A sum of squares for the XYZ model on an open chain of three sites

Each site has a spin ½ with Pauli matrices X, Y, Z, and a string is a product of these. Enclose the lowest eigenvalue E₀ of
  (a) H = 3X₁X₂ + 3X₂X₃ − Y₁Y₂ − Y₂Y₃ + 3Z₁Z₂ + 3Z₂Z₃
  (b) H = 2X₁X₂ + 2X₂X₃ + Y₁Y₂ + Y₂Y₃ + Z₁Z₂ + Z₂Z₃

Bounds are rounded outwards (lower ones down, upper ones up). Percentages come from the rounded numbers as printed.

(a) Giving each term its own lowest eigenvalue, E₀ ≥ −14. The aim is to write the energy as a constant plus squares A†A, whose means cannot be negative. H is unchanged by the site permutation (1 3). Average the ground state over the group that this generates, and write ≃ between operators that then have equal means. Then H ≃ 6X₁X₂ − 2Y₁Y₂ + 6Z₁Z₂. In A†A, two strings with real coefficients leave a cross term only if they commute, and a relative factor i reverses that. Take
  A₁ = 9 + 7X₁X₂ − 3Y₁Y₂ + 5Y₂Y₃ + 5Z₁Z₂ + 2iZ₁X₂Y₃
    A₁†A₁ = 193 + 156X₁X₂ − 124Y₁Y₂ + 70Y₂Y₃ + 152Z₁Z₂ − 2Y₁Y₃ ≃ 193 + 156X₁X₂ − 54Y₁Y₂ + 152Z₁Z₂ − 2Y₁Y₃
Let W = 3A₁†A₁, and compare it with the energy term by term:
operator | coefficient in W | in 80H
X₁X₂ | 3·156 = 468 | 480
Y₁Y₂ | 3·(−54) = −162 | −160
Z₁Z₂ | 3·152 = 456 | 480
Y₁Y₃ | 3·(−2) = −6 | 0
1 | 3·193 = 579 | 0
So 80H ≃ W − 579 + 12X₁X₂ + 2Y₁Y₂ + 24Z₁Z₂ + 6Y₁Y₃. As ⟨W⟩ ≥ 0 and no string's mean exceeds 1 in size, E₀ ≥ (−579 − 12 − 2 − 24 − 6)/80 = −7.7875.

For an upper bound, take the state (unnormalized, with Z = 1 on ↑):
  2|↑↑↑⟩ + |↑↓↑⟩ − 3|↑↓↓⟩ + 7|↓↑↓⟩ − 3|↓↓↑⟩ on sites 1, 2 and 3, with ⟨X₁X₂⟩ = ⟨X₂X₃⟩ = −3/4, ⟨Y₁Y₂⟩ = ⟨Y₂Y₃⟩ = −5/12, ⟨Z₁Z₂⟩ = ⟨Z₂Z₃⟩ = −23/36
This gives ⟨H⟩ = 3·(−3/4) + 3·(−3/4) + 5/12 + 5/12 + 3·(−23/36) + 3·(−23/36) = −15/2 = −7.5.

Hence −7.7875 ≤ E₀ ≤ −7.5, a gap of 3.8% of the trial energy's depth below the spectrum's mean (at 0). Numerically (uncertified) E₀ ≈ −7.5440, so the lower bound has 85% of the slack.

(b) Term by term, E₀ ≥ −8. Average as before. Then H ≃ 4X₁X₂ + 2Y₁Y₂ + 2Z₁Z₂. Take
  A₁ = 3Y₁Y₂ + 3iY₁Z₂X₃ − 7iZ₁X₂Y₃ + 8Y₁Y₃
    A₁†A₁ = 131 − 18X₂X₃ + 48Y₂Y₃ + 48Z₂Z₃ + 112X₁X₂ ≃ 131 + 94X₁X₂ + 48Y₁Y₂ + 48Z₁Z₂
Let W = A₁†A₁:
operator | in W | in 24H
X₁X₂ | 94 | 96
Y₁Y₂ | 48 | 48
Z₁Z₂ | 48 | 48
1 | 131 | 0
So 24H ≃ W − 131 + 2X₁X₂. Thus E₀ ≥ (−131 − 2)/24 = −133/24 ≥ −5.5417.

For an upper bound, take the state:
  |↑↑↑⟩ − 4|↑↓↓⟩ + 7|↓↑↓⟩ − 4|↓↓↑⟩ on sites 1, 2 and 3, with ⟨X₁X₂⟩ = ⟨X₂X₃⟩ = −32/41, ⟨Y₁Y₂⟩ = ⟨Z₁Z₂⟩ = ⟨Y₂Y₃⟩ = ⟨Z₂Z₃⟩ = −24/41
This gives ⟨H⟩ = 2·(−32/41) + 2·(−32/41) − 24/41 − 24/41 − 24/41 − 24/41 = −224/41 ≤ −5.4634.

Hence −5.5417 ≤ E₀ ≤ −5.4634, a gap of 1.4% of the trial energy's depth below the spectrum's mean (at 0). Numerically E₀ ≈ −5.4641, so the lower bound has over 99% of the slack.